Effective mass along ∇z from the ground state's density, in a tetragonal lattice with space group P4̄

In the infinite continuum, H = −∇² + (∇²√ρ)/√ρ has ground state √ρ, where

ρ = 1 + 0.5 C₁ − 0.2 C₂ − 0.3 C₃ + 0.3 C₄
C₁ = cos z
C₂ = cos x + cos y
C₃ = cos x sin z − cos y sin z
C₄ = sin x sin y sin z

The coordinates are the phases of the reciprocal basis vectors, in which ∇² = ∂x² + ∂y² + 0.75∂z². For small k along ∇z the lowest band is φ|k|². Bound φ = m/m*, which is also a mean-field condensate's superfluid fraction at this density.

Bounds are rounded outwards (lower ones down, upper ones up). Percentages come from the printed numbers.

For periodic u, the state √ρ exp(iκ(z + u)) has energy κ²J, where J = ⟨ρ|∇(z + u)|²⟩ is a mean over the cell. The best u is exact to order κ², so φ = min J/0.75. Subdividing the cell proves 0.09 ≤ ρ ≤ 1.91, so φ ≥ 0.09. By Cauchy–Schwarz, any conserved current also gives a lower bound. A uniform one gives φ ≥ 1/⟨1/ρ⟩ ≥ 0.70, and straight streamlines (Leggett) the mean of each line's harmonic mean, φ ≥ 0.78. At fixed z, ρ averages to 1 + 0.5 cos z, so the best u(z) gives the harmonic mean of that, φ ≤ 0.87.

Any u has a residual r = ∇·ρ∇(z + u), and correcting it would lower J by exactly ⟨r (−∇·ρ∇)⁻¹ r⟩. Replacing ρ there by its extremes puts the minimum between J − R/0.09 and J − R/1.91, where R = ⟨r (−∇²)⁻¹ r⟩. These 17 waves are needed, with −∇²f = tf:

wave | t | mean square
f₁ = sin z | 0.75 | 1/2
f₂ = cos x cos z − cos y cos z | 1.75 | 1/2
f₃ = sin x sin y cos z | 2.75 | 1/8
f₄ = cos x − cos y | 1 | 1
f₅ = cos x sin z + cos y sin z | 1.75 | 1/2
f₆ = sin x sin y | 2 | 1/4
f₇ = sin 2z | 3 | 1/2
f₈ = cos x cos 2z − cos y cos 2z | 4 | 1/2
f₉ = cos 2x cos z − cos 2y cos z | 4.75 | 1/2
f₁₀ = sin x sin y cos 2z | 5 | 1/8
f₁₁ = cos x cos y sin 2z | 5 | 1/8
f₁₂ = cos(2x + y) cos z − cos(x − 2y) cos z | 5.75 | 1/2
f₁₃ = cos(2x − y) cos z − cos(x + 2y) cos z | 5.75 | 1/2
f₁₄ = cos 2x sin 2z + cos 2y sin 2z | 7 | 1/2
f₁₅ = cos(2x + y) sin 2z + cos(x − 2y) sin 2z | 8 | 1/2
f₁₆ = cos(2x − y) sin 2z + cos(x + 2y) sin 2z | 8 | 1/2
f₁₇ = cos 2x cos 2y sin 2z | 11 | 1/8

∇z·∇C₁ = −0.75 f₁, ∇z·∇C₂ = 0, ∇z·∇C₃ = 0.75 f₂ and ∇z·∇C₄ = 0.75 f₃. So u = 0 has r = −0.375 f₁ − 0.225 f₂ + 0.225 f₃ and R = 0.375²×(1/2)/0.75 + 0.225²×(1/2)/1.75 + 0.225²×(1/8)/2.75 ≈ 0.1105, giving −0.64 ≤ φ ≤ 0.93, which gains nothing from below. Next vary u in f₁, f₂ and f₃.

−∇·(C₁∇f₁) = (3/4) f₇
−∇·(C₂∇f₁) = (3/4) f₅
−∇·(C₃∇f₁) = −(3/4) f₈
−∇·(C₄∇f₁) = −(3/4) f₁₀
−∇·(C₁∇f₂) = (1/2) f₄ + (5/4) f₈
−∇·(C₂∇f₂) = (11/8) f₉
−∇·(C₃∇f₂) = (3/4) f₇ − (5/2) f₁₁ + (7/8) f₁₄
−∇·(C₄∇f₂) = −(7/16) f₁₅ + (7/16) f₁₆
−∇·(C₁∇f₃) = f₆ + (7/4) f₁₀
−∇·(C₂∇f₃) = −(15/16) f₁₂ + (15/16) f₁₃
−∇·(C₃∇f₃) = −(9/16) f₁₅ + (9/16) f₁₆
−∇·(C₄∇f₃) = (3/16) f₇ − (7/16) f₁₄ + (11/16) f₁₇

With coefficients c₁, c₂ and c₃, J = 0.75 + 0.375 c₁ + 0.225 c₂ − 0.05625 c₃ + 0.375 c₁² + 0.875 c₂² + 0.34375 c₃². Near its minimum, u = −0.5 f₁ − 0.13 f₂ + 0.08 f₃ has J ≈ 0.639 and
r = 0.0025 f₂ + 0.005 f₃ + 0.0325 f₄ − 0.075 f₅ − 0.04 f₆ + 0.15375 f₇ + 0.19375 f₈ − 0.03575 f₉ − 0.1825 f₁₀ + 0.0975 f₁₁ − 0.015 f₁₂ + 0.015 f₁₃ − 0.023625 f₁₄ − 0.0305625 f₁₅ + 0.0305625 f₁₆ − 0.0165 f₁₇.
Then R ≈ 0.0129 (its largest parts being 36% from f₈, 31% from f₇ and 12% from f₅), so 0.66 ≤ φ ≤ 0.85. The best u has the symmetry of ∇z·∇ρ, and all such waves up to a cutoff give:

symmetrized waves in u | J/0.75 ≤ | φ ≥ | φ ≤ | width/(1 − φ) | time
7 with t ≤ 2.75 | 0.85 | 0.68 | 0.85 | 99% | 1 ms
17 with t ≤ 5 | 0.833 | 0.804 | 0.831 | 16% | 0.5 ms
38 with t ≤ 9.75 | 0.8295 | 0.8217 | 0.8292 | 4.4% | 5 ms
86 with t ≤ 16.75 | 0.8287 | 0.8266 | 0.8286 | 1.2% | 2 ms
190 with t ≤ 28.75 | 0.82840 | 0.82821 | 0.82839 | 0.10% | 8 ms
419 with t ≤ 49 | 0.828367 | 0.828350 | 0.828367 | 0.0099% | 22 ms

So 1.207194 ≤ m*/m ≤ 1.207220. Second order in ρ − 1 gives 1 − 0.1105/0.75, which is provably too high, by about 14% of 1 − φ. Along ∇x, φ lies in [0.957, 0.958], so that direction is lighter.

Changing the modulation gives:

ρ | second order | certified φ
1 + 0.25 C₁ − 0.1 C₂ − 0.15 C₃ + 0.15 C₄ | 0.963 | [0.962, 0.963]
1 − 0.2 C₂ − 0.3 C₃ + 0.3 C₄ | 0.978 | [0.976, 0.977]
1 + 0.5 C₁ − 0.3 C₃ + 0.3 C₄ | 0.853 | [0.833, 0.834]
1 + 0.5 C₁ − 0.2 C₂ + 0.3 C₄ | 0.872 | [0.857, 0.858]
1 + 0.5 C₁ − 0.2 C₂ − 0.3 C₃ | 0.856 | [0.833, 0.834]